The transverse-field Ising model on a 10-site fragment of the face-centred cubic lattice, at Γ = 1.5

With Pauli matrices on 10 sites, H = C − Γ Σ Xᵢ and C = Σ J ZᵢZⱼ over 20 bonds:
J = −1 on 1–2, 1–3, 1–5, 1–7, 1–8, 1–9, 2–7, 2–9, 3–8, 3–9, 4–7, 5–7, 5–8, 5–10, 6–8, 7–9, 7–10, 8–9, 8–10, 9–10
Bound the lowest energy E₀.

Bounds are rounded outwards (lower ones down, upper ones up), and the values g(b) are rounded down before they are summed. Errors come from the printed bounds.

C is least, −20, in 2 configurations, such as all up. So −20 − 10×1.5 = −35 ≤ E₀ ≤ −20. Give each site half of its bonds' energy, of size at most ½Σ|J|. Xᵢ anticommutes with that, so E₀ ≥ −2×√(1.5² + 0.5²) − 2×√(1.5² + 1.5²) − 2×√(1.5² + 2²) − 4×√(1.5² + 3²) ≥ −25.822.

No off-diagonal element is positive, so E₀ ≥ min Hψ/ψ over configurations, for any ψ > 0 (Barta). Take ψ = r^(C/2) with r = 0.74. If flipping site i raises C by 2bᵢ, then Hψ/ψ = Σ g(bᵢ) with g(b) = −b/2 − 1.5×0.74ᵇ, which is at least −3.247 at b = 6, −2.45 at 4, −2.108 at 3, −1.822 at 2, −1.61 at 1, −1.5 at 0, −1.528 at −1, −1.74 at −2, −2.202 at −3, −3.003 at −4, −6.135 at −6. The worst configuration at each value of C:
C | configurations | down spins of the worst | Hψ/ψ
−20 | 2 | {} | 4g(6) + 2g(4) + 2g(3) + 2g(1) ≥ −25.324
−18 | 4 | {4} | 3g(6) + 3g(4) + 2g(3) + g(1) + g(−1) ≥ −24.445
−16 | 2 | {4,6} | 2g(6) + 4g(4) + 2g(3) + 2g(−1) ≥ −23.566
−14 | 4 | {2} | g(6) + 5g(4) + g(3) + 2g(1) + g(−3) ≥ −23.027
−12 | 12 | {5} | g(6) + 3g(4) + 2g(3) + g(2) + 2g(1) + g(−4) ≥ −22.858
−10 | 16 | {4,5} | g(6) + 2g(4) + 2g(3) + 2g(2) + g(1) + g(−1) + g(−4) ≥ −22.148
−8 | 24 | {7} | g(6) + 2g(4) + g(3) + 2g(2) + 2g(1) + g(−1) + g(−6) ≥ −24.782
−6 | 56 | {6,7} | 3g(4) + g(3) + 2g(2) + g(1) + 2g(−1) + g(−6) ≥ −23.903
−4 | 106 | {1,4,6} | 2g(4) + 3g(2) + 2g(1) + 2g(−1) + g(−6) ≥ −22.777
−2 | 148 | {3,7} | g(4) + 4g(2) + 2g(1) + g(−1) + g(−3) + g(−6) ≥ −22.823
0 | 178 | {5,9} | 3g(2) + 4g(1) + g(0) + g(−4) + g(−6) ≥ −22.544
2 | 196 | {4,7,8} | 2g(2) + 3g(1) + 2g(0) + g(−1) + g(−4) + g(−6) ≥ −22.14
4 | 168 | {7,8} | 2g(2) + 2g(1) + 2g(0) + 2g(−1) + 2g(−6) ≥ −25.19
6 | 88 | {2,7,8} | g(1) + 4g(0) + 3g(−1) + g(−4) + g(−6) ≥ −21.332
8 | 20 | {1,7,8} | 2g(0) + 4g(−1) + 2g(−2) + 2g(−4) ≥ −18.598
So Barta's bound is E₀ ≥ −25.324.

The eigenvector certifies −23.69978 ≤ E₀ ≤ −23.69977. It has mean X ≈ 0.45, and weight ≈ 0.46 on the 2 minima of C. Optimized Barta and Rayleigh bounds, with sizes counted after symmetry, and errors from that upper end relative to the 3.69977 that it gains below −20:
  log ψ ∝ C (1 parameter): −25.304 (43%) and −23.418 (7.6%)
  a weight per bond (8 parameters): −24.541 (23%) and −23.432 (7.2%)
  + ZᵢZⱼ at distance 2 (16 parameters): −24.068 (10%) and −23.594 (2.9%)
  + all ZᵢZⱼ (19 parameters): −24.031 (9.0%) and −23.599 (2.7%)
  + any function of each bᵢ (30 parameters, 0.2 s): −23.723 (0.63%) and −23.6973 (0.067%)
Minimizing ⟨H⟩ subject only to ⟨O†O⟩ ≥ 0 needs no enumeration. It gives −24.008 (8.3%; 62 moments) with O spanned by 1 and single Paulis, −24.008 (8.3%; 141 moments) with bond ZZ too and −23.716 (0.44%; 818 moments, 0.8 s) with all bond strings.

The two simple lower bounds at other fields, each retuned:
Γ | anticommutation ≥ | r | Barta ≥ | E₀ ≤
0.25 | −20.24 | 0.53 | −20.41 | −20.11
1 | −22.97 | 0.684 | −22.86 | −21.75
3 | −36.98 | 0.8383 | −35.70 | −33.15
10 | −102.41 | 0.9488 | −101.48 | −100.56